Two-electron density-matrix bounds for pentalene (C₈H₆), (8e, 8o)

The model geometry is planar C2h, with these bond lengths in Å: C1–C2, C5–C6 1.35; C1–C8, C4–C5 1.47; C2–C3, C6–C7 1.46; C3–C4, C7–C8 1.35; C3–C7 1.46; C1–H1, C5–H4 1.08; C2–H2, C6–H5 1.07; C4–H3, C8–H6 1.08. Angles: C4–C3–C2 145°, C7–C3–C2 107°, H2–C2–C3 125°, H3–C4–C3 129°, H1–C1–C2 127°. H is the Coulomb Hamiltonian of 8 electrons in the 8 natural orbitals of a ¹Ag CASSCF/6-31G solution, with 23 inner orbitals (10 ag, 2 bg, 1 au, 10 bu) kept full. This finite model is defined by its integrals in double precision, and its lower bounds say nothing about the continuum.

Orbitals (C2h labels; main atomic weights):
1 (ag): σ(C–C); C2/C6 2p 34%, C3/C7 2s 30%, C3/C7 2p 27%
2 (bu): σ(C2–C3, C6–C7); C2/C6 2p 39%, C3/C7 2p 35%
3 (au): π(C–C); C3/C7 2p 70%, C4/C8 2p 24%
4 (ag): σ(C3–C7); C3/C7 2p 81%, C2/C6 2p 9%
5 (bu): σ*(C3–C7); C3/C7 2p 70%, C3/C7 2s 25%
6 (bg): π*(C–C); C3/C7 2p 62%, C4/C8 2p 18%
7 (bu): σ*(C2–C3, C6–C7); C2/C6 2p 33%, C3/C7 2p 24%, C3/C7 2s 21%
8 (ag): σ*(C2–C3, C6–C7); C3/C7 2p 31%, C2/C6 2p 29%, C3/C7 2s 21%

The determinant Φ with occupations |22220000⟩ lies at −306.2254 hartree. E is H's lowest singlet eigenvalue, in millihartree (mEh) from there, and −E will be called the correlation energy. How closely does each positivity condition bound E, and what does it forbid?

Energy bounds are rounded outwards (lower ones down, upper ones up). The gaps and percentages that follow come from the printed numbers, and are rounded down where marked ≥.

⟨H⟩ is linear in the one- and two-electron density matrices (the moments), so its minimum under conditions that every state obeys is a lower bound, here certified in interval arithmetic. The minimizing moments are called the optimum. With annihilators a, occupations n = a†a and their total N, ⟨B†B⟩ ≥ 0 for any linear combination B of monomials aa (D), a†a† (Q) or a†a (G). For aaa (T1) or a†aa (T2), the three-electron terms cancel in ⟨B†B + BB†⟩ ≥ 0. The moments are spin-invariant, and obey the sum rules ⟨X(N − 8)⟩ = ⟨XS_z⟩ = 0 for X = 1 or a†a. So the 8 electrons form 10 singlet and 18 triplet pairs, as do the 8 holes. The 334 distinct moments fill blocks of these sizes.
operators | Ag | Bg | Au | Bu
D, Q, spin 0 | 14 | 6 | 6 | 10
D, Q, spin 1 | 6 | 6 | 6 | 10
G, spin 0 | 20 | 12 | 12 | 20
G, spin 1 | 20 | 12 | 12 | 20
T1, spin 1/2 | 47 | 37 | 37 | 47
T1, spin 3/2 | 13 | 15 | 15 | 13
T2, spin 1/2 | 144 | 112 | 112 | 144
T2, spin 3/2 | 60 | 52 | 52 | 60

H couples Φ by V = 147 mEh to a function with occupations |22111100⟩ that lies Δ = 1640 above it, so those two alone reach about Δ/2 − √(V² + Δ²/4) = −13. Full CI (480 ¹Ag functions) gives a state Ψ with the leading weights |22220000⟩ 0.967, |22111100⟩ 0.0056, |11220011⟩ 0.0044, |22202000⟩ 0.0042, |22020200⟩ 0.0036, |21210011⟩ 0.0019 and occupations 1.986, 1.985, 1.984, 1.977, 0.021, 0.016, 0.016, 0.015. Ψ proves E ≤ −65.9815 and is numerically exact, so a lower bound's gap to that is its own slack. Among cheaper upper bounds, CISD (49 functions) gives −64.12, CISDT (153 functions) gives −64.24 and CISDTQ (327 functions) gives −65.961.

In the ladder, Pauli caps each spin orbital at one electron. An eigenvalue is the least value of a condition's mean square over B with coefficients of norm 1, and the last column has those below −10⁻⁵ of the next two conditions, at each optimum.
conditions | E ≥ | gap | gap over −E | seconds | eigenvalues
D | −4952 | 4886.0185 | 7405% | 0.04 | Q −3.0, G −12
D+Pauli | −2559 | 2493.0185 | 3778% | 0.03 | Q −1.0, G −4.4
DQ | −324 | 258.0185 | 391% | 0.05 | G −0.72, T1 −0.19
DG | −74.16 | 8.1785 | 12% | 0.07 | Q −0.020, T1 −0.016
DQG | −71.40 | 5.4185 | 8.2% | 0.09 | T1 −0.0029, T2 −0.0063
DQG+T1 | −67.191 | 1.2095 | 1.8% | 0.2 | T2 −0.0010
DQG+T2 | −66.1071 | 0.1256 | 0.19% | 1.2 | –
DQG+T1+T2 | −66.1070 | 0.1255 | 0.19% | 1.3 | –

D alone lets orbital 2 [σ(C2–C3, C6–C7)] hold 3.89 electrons, and Pauli closes 49% of the D gap.

The D+Pauli optimum violates Q, for example on orbitals 1 [σ(C–C)] and 2 [σ(C2–C3, C6–C7)]. Take B₁ = a†₁↑a†₁↓ and B₂ = a†₂↑a†₂↓.
rounded mean of | Ψ | D+Pauli
B₁†B₁ = (1−n₁↑)(1−n₁↓) = 1 − n₁↑ − n₁↓ + n₁↑n₁↓ | 0.002 | 0.764
B₂†B₂ = (1−n₂↑)(1−n₂↓) = 1 − n₂↑ − n₂↓ + n₂↑n₂↓ | 0.003 | 0.081
B₁†B₂ = a₁↓a₁↑a†₂↑a†₂↓ = a†₂↑a†₂↓a₁↓a₁↑ | 0.002 | −1.128
In the last column the cross term's size exceeds the Cauchy–Schwarz limit √(0.764×0.081) = 0.249. For B = B₁ + B₂, ⟨B†B⟩ = 0.764 + 0.081 − 2×1.128 = −1.411, against 0.009 in Ψ. In all, Q closes 90% of the D+Pauli gap. Imposing this 2×2 block alone gives E ≥ −2485, or 3.3% of the gain from Q. All of Q on these 2 orbitals gives E ≥ −2327, or 10% of that gain.

The DQ optimum violates G, for example on orbitals 7, 8 [σ*(C2–C3, C6–C7)]. For B = a†₈↑a₇↑, B†B = n₇↑(1−n₈↑) = n₇↑ − n₇↑n₈↑ has the mean 0.008 in Ψ, but −0.088 in that optimum. In all, G closes 98% of the DQ gap. Imposing this inequality alone gives E ≥ −322, or 0.8% of the gain from G. All of G on these 2 orbitals gives E ≥ −321, or 1.2% of that gain.

The DG optimum violates Q, for example on orbitals 1 [σ(C–C)], 3 [π(C–C)] and 6 [π*(C–C)]. Take B₁ = a†₆↑a†₆↓, B₂ = a†₃↑a†₃↓ and B₃ = a†₁↑a†₁↓.
rounded mean of | Ψ | DG
B₁†B₁ = (1−n₆↑)(1−n₆↓) = 1 − n₆↑ − n₆↓ + n₆↑n₆↓ | 0.988 | 0.987
B₂†B₂ = (1−n₃↑)(1−n₃↓) = 1 − n₃↑ − n₃↓ + n₃↑n₃↓ | 0.004 | 0.005
B₃†B₃ = (1−n₁↑)(1−n₁↓) = 1 − n₁↑ − n₁↓ + n₁↑n₁↓ | 0.002 | 0.002
B₁†B₂ = a₆↓a₆↑a†₃↑a†₃↓ = a†₃↑a†₃↓a₆↓a₆↑ | −0.061 | −0.070
B₁†B₃ = a₆↓a₆↑a†₁↑a†₁↓ = a†₁↑a†₁↓a₆↓a₆↑ | −0.008 | −0.035
B₂†B₃ = a₃↓a₃↑a†₁↑a†₁↓ = a†₁↑a†₁↓a₃↓a₃↑ | 0.001 | −0.003
For B = B₁ + 7B₂ + 6B₃, the last column gives ⟨B†B⟩ = 0.987 + 49×0.005 + 36×0.002 − 14×0.070 − 12×0.035 − 84×0.003 = −0.348, against 0.390 in Ψ. In all, Q closes 34% of the DG gap. Imposing this 3×3 block alone gives E ≥ −74.06, or 3.6% of the gain from Q. All of Q on these 3 orbitals gives E ≥ −74.06, or 3.6% of that gain.

The DQG optimum violates T1, for example on orbitals 1 [σ(C–C)], 2 [σ(C2–C3, C6–C7)], 4 [σ(C3–C7)] and 7, 8 [σ*(C2–C3, C6–C7)]. Take B₁ = a₈↓a₄↑a₁↑ and B₂ = a₇↓a₄↑a₂↑ (braces are anticommutators).
rounded mean of | Ψ | DQG
{B₁†, B₁} = n₁↑n₄↑n₈↓ + (1−n₁↑)(1−n₄↑)(1−n₈↓) = 1 − n₁↑ − n₄↑ − n₈↓ + n₁↑n₄↑ + n₁↑n₈↓ + n₄↑n₈↓ | 0.0038 | 0.0028
{B₂†, B₂} = n₂↑n₄↑n₇↓ + (1−n₂↑)(1−n₄↑)(1−n₇↓) | 0.0032 | −0.0001
{B₁†, B₂} = [n₄↑ + (1−n₄↑)]a†₁↑a†₈↓a₇↓a₂↑ = a†₁↑a†₈↓a₇↓a₂↑ | 0.0029 | 0.0018
The last column's −0.0001 for B₂ is already impossible, and the cross term makes it worse. For B = B₁ − 2B₂, ⟨B†B + BB†⟩ = 0.0028 − 4×0.0001 − 4×0.0018 = −0.0048, against 0.0050 in Ψ. In all, T1 closes 78% of the DQG gap. Imposing this 2×2 block alone gives E ≥ −71.37, or 0.7% of the gain from T1. All of T1 on these 5 orbitals gives E ≥ −70.99, or 9.7% of that gain.

The DQG optimum violates T2, for example on orbitals 2 [σ(C2–C3, C6–C7)], 3 [π(C–C)], 6 [π*(C–C)] and 7, 8 [σ*(C2–C3, C6–C7)]. Take B₁ = a†₈↓a₆↑a₂↑, B₂ = a†₈↓a₈↑a₃↑ and B₃ = a†₇↓a₇↑a₃↑, with {B₁†, B₃} = 0.
rounded mean of | Ψ | DQG
{B₁†, B₁} = n₂↑n₆↑(1−n₈↓) + (1−n₂↑)(1−n₆↑)n₈↓ = n₈↓ + n₂↑n₆↑ − n₂↑n₈↓ − n₆↑n₈↓ | 0.0105 | 0.0099
{B₂†, B₂} = n₃↑n₈↑(1−n₈↓) + (1−n₃↑)(1−n₈↑)n₈↓ | 0.0045 | 0.0028
{B₃†, B₃} = n₃↑n₇↑(1−n₇↓) + (1−n₃↑)(1−n₇↑)n₇↓ | 0.0042 | 0.0019
{B₁†, B₂} = [(1−n₈↓) + n₈↓]a†₂↑a†₆↑a₈↑a₃↑ = a†₂↑a†₆↑a₈↑a₃↑ | −0.0034 | −0.0043
{B₂†, B₃} = [n₃↑ + (1−n₃↑)]a†₇↓a†₈↑a₈↓a₇↑ = a†₇↓a†₈↑a₈↓a₇↑ | −0.0032 | −0.0025
For B = B₁ + 2B₂ + 2B₃, the last column gives ⟨B†B + BB†⟩ = 0.0099 + 4×0.0028 + 4×0.0019 − 4×0.0043 − 8×0.0025 = −0.0085, against 0.0061 in Ψ. In all, T2 closes 98% of the DQG gap. Imposing this 3×3 block alone gives E ≥ −71.37, or 0.6% of the gain from T2. All of T2 on these 5 orbitals gives E ≥ −71.08, or 6.0% of that gain.

T2 closes 90% of the DQG+T1 gap. Its eigenvalue −0.0010 at that optimum belongs to B = 0.26 n₇↑a₂↑ − 0.25 a†₈↑a₇↑a₁↑ + 0.24 n₈↑a₂↑ − 0.22 a†₇↑a₈↑a₁↑ + 0.21 n₇↓a₂↑ + …

The optima's moments, here and above, are uncertified. In this selection, n with no arrow counts both spins, and S is an orbital's spin.
rounded mean of | Ψ | DQG+T1+T2 | DQG+T1 | DQG | DQ
n₁ | 1.986 | 1.986 | 1.986 | 1.983 | 1.880
n₂ | 1.985 | 1.985 | 1.985 | 1.984 | 1.880
n₃ | 1.984 | 1.984 | 1.983 | 1.981 | 1.881
n₄ | 1.977 | 1.977 | 1.976 | 1.977 | 1.879
n₅ | 0.021 | 0.021 | 0.021 | 0.023 | 0.119
n₆ | 0.016 | 0.016 | 0.017 | 0.019 | 0.119
n₇ | 0.016 | 0.016 | 0.016 | 0.017 | 0.120
n₈ | 0.015 | 0.015 | 0.015 | 0.016 | 0.121
a†₅↑a†₅↓a₄↓a₄↑ | −0.065 | −0.066 | −0.068 | −0.070 | −0.229
a†₆↑a†₆↓a₃↓a₃↑ | −0.061 | −0.061 | −0.061 | −0.061 | −0.285
a†₇↑a†₇↓a₂↓a₂↑ | −0.041 | −0.041 | −0.043 | −0.043 | −0.298
S₄·S₅ | −0.005 | −0.005 | −0.005 | −0.005 | 0.000
S₇·S₈ | −0.005 | −0.005 | −0.004 | −0.004 | 0.090

So −66.1070 ≤ E ≤ −65.9815. CISD provably holds at least 64.12/71.40 ≥ 89.8% of the correlation energy by DQG, and 64.12/66.1070 ≥ 96.9% by DQG+T1+T2.